Weighted clusters for the spin-1 Heisenberg model in a field on a modulated body-centred cubic lattice, J = (1, 0.6), h = 2.5

Spins 1 sit on an infinite body-centred cubic lattice with a periodic pattern of couplings. Its 3D cell has one site (A), and A(0,1,0) is A shifted by (0,1,0) cells. Each cell's four bonds form two symmetry classes:
class 1, J₁ = 1: A–A(0,1,0), A–A(0,0,1) (making sheets)
class 2, J₂ = 0.6: A–A(1,0,0), A–A(1,1,1) (making sheets)
H = Σ J Sᵢ·Sⱼ − h Σ Sᶻᵢ counts each bond once, with h = 2.5 and ħ = 1. Bound the ground-state energy per site, e.

Bounds are rounded outwards (lower ones down, upper ones up). Gaps and percentages come from the printed numbers.

Let c₁, c₂ be the means of ⟨S·S⟩ over each class and m that of ⟨Sᶻ⟩ over the sites. Then e = 2c₁ + 1.2 c₂ − 2.5 m. Let each bond take the field 0.390625 |J| from each end. One bond has S·S = −2, −1, 1 at total spin 0, 1, 2, and its lowest levels there are −2, −1.390625, 0.21875 in class 1; −1.2, −0.834375, 0.13125 in class 2. Term by term, e ≥ −2 × 2 − 2 × 1.2 = −6.4000.

Any state bounds e from above. These repeat a unit along the given cell vectors, perhaps with commuting or disjoint gates on top, so that interval arithmetic can evaluate them on the infinite lattice.
optimized unit | repeated by | e ≤
two unentangled spins | (1,1,0) (1,0,1) (0,1,1) | −3.4441
two spins with 8 commuting gates exp(−iθSᶻSᶻ), one a bond, in local axes | (1,1,0) (1,0,1) (0,1,1) | −3.6474
two 8-site clusters | (2,2,0) (2,0,2) (0,2,2) | −3.5432
two 8-site clusters joined by four 3-site and two 2-site gates | (2,2,0) (2,0,2) (0,2,2) | −3.5913

For Anderson's cluster bound, spread one cell's total couplings, 2 for c₁, 1.2 for c₂ and −2.5 for m, over the matching terms in a cluster, to make an operator W. Averaged over its symmetry copies, ⟨W⟩ = e in the ground state, so e ≥ λ for its lowest eigenvalue λ. The weights can be tuned, and other terms added with weights that cancel over equivalent places, since neither changes that average. These are five of 24 clusters tried with tuned weights, each the best trade-off of bound and simplicity in its size range, except III, picked as a weaker contrast:
I, A with three of its eight neighbours: A, A(0,−1,0), A(−1,0,0), A(1,1,1)
II, A with four of its eight neighbours: A, A(0,−1,0), A(−1,0,0), A(1,1,1), A(0,0,−1)
III, a class-1 bond with four of its 14 neighbours: A, A(0,1,0), A(−1,0,0), A(1,1,0), A(−1,0,−1), A(1,1,1)
IV, A with six of its eight neighbours: A, A(0,−1,0), A(−1,0,0), A(1,1,1), A(0,0,−1), A(1,0,0), A(−1,−1,−1)
V, A with its eight neighbours: A, A(0,1,0), A(0,−1,0), A(0,0,1), A(0,0,−1), A(1,0,0), A(−1,0,0), A(1,1,1), A(−1,−1,−1)

The table has certified lower bounds on e, with the number of free weights in brackets. The gap is from a row's best bound to the best trial state's energy, relative to that energy's magnitude, 3.6474.
cluster | sites | bonds by class | equal weights | tuned weights | added one- and two-site terms | added three-site terms | gap | seconds
I | 4 | 1+2 | −5.8944 | −4.7862 (2) | −4.7575 (7) | none free | 30% | 0.4
II | 5 | 2+2 | −5.5485 | −4.2564 (2) | −4.2248 (7) | none free | 16% | 1
III | 6 | 3+4 | −4.6928 | −4.6422 (2) | −4.6297 (9) | −4.6135 (23) | 26% | 3
IV | 7 | 2+4 | −5.7199 | −4.1394 (4) | −4.1162 (22) | −4.1162 (54) | 13% | 3
V | 9 | 4+4 | −5.5693 | −3.8510 (2) | −3.8399 (12) | not run | 5.3% | 9
On V, tuned weights close 89% of the gap from −5.5693 and added one- and two-site terms 0.58%. The 5 sites of II beat the 6 of III by 0.3887.

Number the sites of V from 1 to 9. Each row's terms share its weight evenly.
for | terms | equal weight | mean in a ground state of that W | tuned weight
c₁ | 1–2, 1–3, 1–4, 1–5 | 2 | −1.179 | 2
c₂ | 1–6, 1–7, 1–8, 1–9 | 1.2 | −1.055 | 1.2
m | 1 | −5/18 | −0.867 | −1.33
m | 2, 3, 4, 5 | −10/9 | 0.976 | −0.75
m | 6, 7, 8, 9 | −10/9 | 0.991 | −0.42
Equal weights let m be −0.867 on site 1 but 0.991 on the equivalent site 6. Tuning gives these two terms the weights −1.3 and −0.11, and both means become 0.182 in a mixture of the tuned W's lowest states. For total Sᶻ = −1, 0, 1, 2, 3, W's lowest levels are −3.8328, −3.8447, −3.8510, −3.8509, −3.8436, and no other sector goes below the least of them. With these rounded weights, interval Cholesky factorization proves W ≥ −3.8510, so e ≥ −3.8510.

That optimum still tells apart operators that the lattice makes equivalent. Added terms equalize the set below, the best of up to four tried, using two of the ten further free weights.
added terms | mean beforehand | weight
(Sᶻ₁)² | 0.548 | 0.4
(Sᶻ₂)², (Sᶻ₃)², (Sᶻ₄)², (Sᶻ₅)² | 0.495 | −0.2
(Sᶻ₆)², (Sᶻ₇)², (Sᶻ₈)², (Sᶻ₉)² | 0.487 | −0.2
The five earlier weights are now 2, 1.2, −1.4, −0.7, −0.4. With this rounding, W ≥ −3.8409, so e ≥ −3.8409, a gain of 0.0101. The table's −3.8399 comes from a separate certificate, with all twelve free weights tuned to seven decimals.

The best lower bound is the table's entry for V with added one- and two-site terms, whose certificate isn't printed. So −3.8399 ≤ e ≤ −3.6474, which is 0.2033 to 0.3958 below the unentangled state's −3.4441. Diagonalizing 10 sites with periods (2,1,0) (1,0,2) (0,2,2) gives an uncertified −1.9605, which the upper bound rules out for the infinite lattice.
uncertified mean | optimum of cluster V | best trial state | difference × coefficient in e
c₁ | −1.0985 | −1.0219 | 0.1532
c₂ | −0.9897 | −0.9571 | 0.0391
m | 0.1821 | 0.1821 | 0.0000
The last column adds up to 0.1923, which differs from cluster V's gap of 0.1925 owing to rounding.

Retuning cluster IV, without added terms, at other values of h gives these bounds, beside its uncertified means:
h | e ≥ | c₁ | c₂ | m
1 | −3.9668 | −1.38 | −0.95 | 0.07
1.5 | −4.0077 | −1.36 | −0.94 | 0.10
2 | −4.0656 | −1.34 | −0.93 | 0.13
3 | −4.2295 | −1.28 | −0.90 | 0.20
3.5 | −4.3369 | −1.24 | −0.87 | 0.23
4.5 | −4.6046 | −1.15 | −0.82 | 0.29
Used as a trial state at another h, the original ground state has energy e + (−m)(h − 2.5), which can't be below that row's bound. Since e ≤ −3.6474, h = 4.5 gives m ≤ (−4.6046 + 3.6474)/(−2) ≤ 0.479 and h = 1 gives m ≥ (−3.9668 + 3.6474)/1.5 ≥ −0.213.